A wire with two sharp bends

A hard-walled strip of width 1 has mitred corners. Its centre line comes from infinity, turns 120° left at A, runs 2, turns 105° right at B, and goes on for ever. Bound the eigenvalues λₙ of −∇² below the continuum's edge π².

Bounds are rounded outwards (lower ones down, upper ones up). Gaps and binding energies come from the printed numbers.

A 60° sector of radius 2 fits into the outer corner at A, out to the inner corner. The first zero of J₃ is below 6.381, so λ₁ ≤ (6.381/2)² ≤ 10.18, too high to show binding.

Let the two leads start 1/4 beyond the first and last inner corners. Cut each lead off. A hard wall at the cut raises the levels. A Robin wall with the coefficient κ = √(t − ε), where t is that lead's threshold, can only lower any level that lies below the energy ε. With ε at the edge, finite elements (Lehmann–Goerisch from below, Ritz from above) bracket the count:

lead kept, in widths | Robin levels ≥ | hard levels ≤ | count | time
0 | 7.299, 8.624, 14.59 | 8.355, 10.52 | 1 to 2 | 0.6 s
1/2 | 7.613, 8.921, 12.10 | 7.845, 9.530, 15.59 | 2 | 0.3 s
3/2 | 7.711, 9.091, 10.53 | 7.730, 9.190, 12.21 | 2 | 0.3 s

Putting ε at each level gives the lower bounds below, and trial tails that decay at the rate κ give the upper ones. Binding is the edge minus the upper bound.

n | κ | lower | upper | binding/edge | gap/binding
1 | 1.464 | 7.7156 | 7.7217 | 21.8% | 0.28%
2 | 0.8556 | 9.1349 | 9.1368 | 7.42% | 0.26%

So exactly two levels lie below the edge. By the same method, a lone bend has its lowest level in [8.6429, 8.6454] at 105° and [7.9131, 7.9186] at 120°. So by the upper bounds λ₁ binds 1.10 times as strongly as the sharpest bend alone. The table gives the trial probabilities (uncertified).

n | AB | both ends
1 | 53.0% | 47.0%
2 | 30.0% | 70.0%